A contact force in a quadratic potential

(a) A particle on the line has H = −d²/dx² + (1/2)δ(x) + V with V = 4x² (ħ²/2m = 1). Enclose its lowest energy E₀.
(b) As in (a), with H = −d²/dx² + δ(x) + V.

Bounds are rounded outwards (lower ones down, upper ones up). Gaps and percentages come from the rounded numbers as printed.

(a) The ground state is even, so work on x > 0. The energy is ∫(ψ′² + Vψ²) + (1/4)ψ(0)². Completing the square with any W gives ∫((ψ′ + Wψ)² + Uψ²), with U = V + W′ − W², plus a boundary term. The boundary term is (W(0) + 1/4)ψ(0)², so W(0) = −1/4 gives E₀ ≥ inf U.

With W = ax − 1/4, inf U is largest near a = 2.00. For W = 2x − 1/4, U = 4x² + 2 − (4x² − x + 1/16), and
  U − 31/16 = x ≥ 0
so E₀ ≥ 31/16 > 1.937.

With W = ax/(x + 5) − 1/4, inf U is largest near a = 12.0. For W = 12x/(x + 5) − 1/4, U = 4x² + 60/(x + 5)² − (47x − 5)²/(16(x + 5)²), and
  (x + 5)²(U − 34/15) = 4x⁴ + 40x³ − 9679x²/240 + 161x/24 + 85/48 = x(x − 1/2)²(4x + 44) + (641/240)(x − 515/641)² + 30/641 ≥ 0
so E₀ ≥ 34/15 > 2.266.

Upper bound. In this form of the energy a trial state needs no condition at 0. Take ψ = (1 + 7x/2)φ with φ = e^(−5x/2), so that ψ′/φ = 1 − 35x/4. Averaging over the normalized φ², ⟨xⁿ⁺¹⟩/⟨xⁿ⟩ = (n + 1)/5, so ⟨x⟩ = 1/5, ⟨x²⟩ = 2/25, ⟨x³⟩ = 6/125 and ⟨x⁴⟩ = 24/625. Then
  norm = ⟨49x²/4 + 7x + 1⟩ = 49/50 + 7/5 + 1 = 169/50
  kinetic = ⟨1225x²/16 − 35x/2 + 1⟩ = 49/8 − 7/2 + 1 = 29/8
  potential = ⟨49x⁴ + 28x³ + 4x²⟩ = 1176/625 + 168/125 + 8/25 = 2216/625
Also ψ(0)²/∫φ² = 5, so E₀ ≤ (29/8 + 2216/625 + 5/4)/(169/50) = 42103/16900 < 2.492.

So 2.266 ≤ E₀ ≤ 2.492, a gap of 9.5% of the zero-point energy. Numerically (uncertified) E₀ ≈ 2.3726. On the same scale the lower bounds 1.937 and 2.266 miss it by 18% and 4.5%, and the upper by 5.0%.

(b) The energy is ∫(ψ′² + Vψ²) + (1/2)ψ(0)². The boundary term is (W(0) + 1/2)ψ(0)², so W(0) = −1/2 gives E₀ ≥ inf U.

With W = ax − 1/2, inf U is largest near a = 2.00. For W = 2x − 1/2, U = 4x² + 2 − (4x² − 2x + 1/4), and
  U − 7/4 = 2x ≥ 0
so E₀ ≥ 7/4 = 1.75.

With W = ax/(x + 2) − 1/2, inf U is largest near a = 5.95. For W = 6x/(x + 2) − 1/2, U = 4x² + 12/(x + 2)² − (11x − 2)²/(4(x + 2)²), and
  (x + 2)²(U − 12/5) = 4x⁴ + 16x³ − 333x²/20 + 7x/5 + 7/5 = (x − 1/2)²(4x² + 20x + 4/15) + (25/12)(x − 4/5)² ≥ 0
so E₀ ≥ 12/5 = 2.4.

With W = ax/(x + 5) − 1/2, inf U is largest near a = 14.0. For W = 14x/(x + 5) − 1/2, U = 4x² + 70/(x + 5)² − (27x − 5)²/(4(x + 5)²), and
  (x + 5)²(U − 51/20) = 4x⁴ + 40x³ − 424x²/5 + 42x = 4x²(x − 1)² + 48x(x − 37/40)² + 93x/100 ≥ 0
so E₀ ≥ 51/20 = 2.55.

Upper bound. Take ψ = (1 + 4x)φ with φ = e^(−5x/2), so that ψ′/φ = 3/2 − 10x. Averaging over the normalized φ², ⟨xⁿ⁺¹⟩/⟨xⁿ⟩ = (n + 1)/5, so ⟨x⟩ = 1/5, ⟨x²⟩ = 2/25, ⟨x³⟩ = 6/125 and ⟨x⁴⟩ = 24/625. Then
  norm = ⟨16x² + 8x + 1⟩ = 32/25 + 8/5 + 1 = 97/25
  kinetic = ⟨100x² − 30x + 9/4⟩ = 8 − 6 + 9/4 = 17/4
  potential = ⟨64x⁴ + 32x³ + 4x²⟩ = 1536/625 + 192/125 + 8/25 = 2696/625
Also ψ(0)²/∫φ² = 5, so E₀ ≤ (17/4 + 2696/625 + 5/2)/(97/25) = 27659/9700 < 2.852.

Take ψ = (1 + 11x/3 + 25x²/3)φ with φ = e^(−10x/3), so that ψ′/φ = −250x²/9 + 40x/9 + 1/3. Averaging over the normalized φ², ⟨xⁿ⁺¹⟩/⟨xⁿ⟩ = 3(n + 1)/20, so ⟨x⟩ = 3/20, ⟨x²⟩ = 9/200, ⟨x³⟩ = 81/4000, ⟨x⁴⟩ = 243/20000, ⟨x⁵⟩ = 729/80000 and ⟨x⁶⟩ = 6561/800000. Then
  norm = ⟨625x⁴/9 + 550x³/9 + 271x²/9 + 22x/3 + 1⟩ = 27/32 + 99/80 + 271/200 + 11/10 + 1 = 4429/800
  kinetic = ⟨62500x⁴/81 − 20000x³/81 + 100x²/81 + 80x/27 + 1/9⟩ = 75/8 − 5 + 1/18 + 4/9 + 1/9 = 359/72
  potential = ⟨2500x⁶/9 + 2200x⁵/9 + 1084x⁴/9 + 88x³/3 + 4x²⟩ = 729/320 + 891/400 + 7317/5000 + 297/500 + 9/50 = 269721/40000
Also ψ(0)²/∫φ² = 20/3, so E₀ ≤ (359/72 + 269721/40000 + 10/3)/(4429/800) < 2.721.

So 2.550 ≤ E₀ ≤ 2.721, a gap of 6.3% of the zero-point energy. Numerically (uncertified) E₀ ≈ 2.6970. On the same scale the lower bounds 1.750, 2.400 and 2.550 miss it by 35%, 11% and 5.5%, and the upper bounds 2.852 and 2.721 by 5.7% and 0.89%.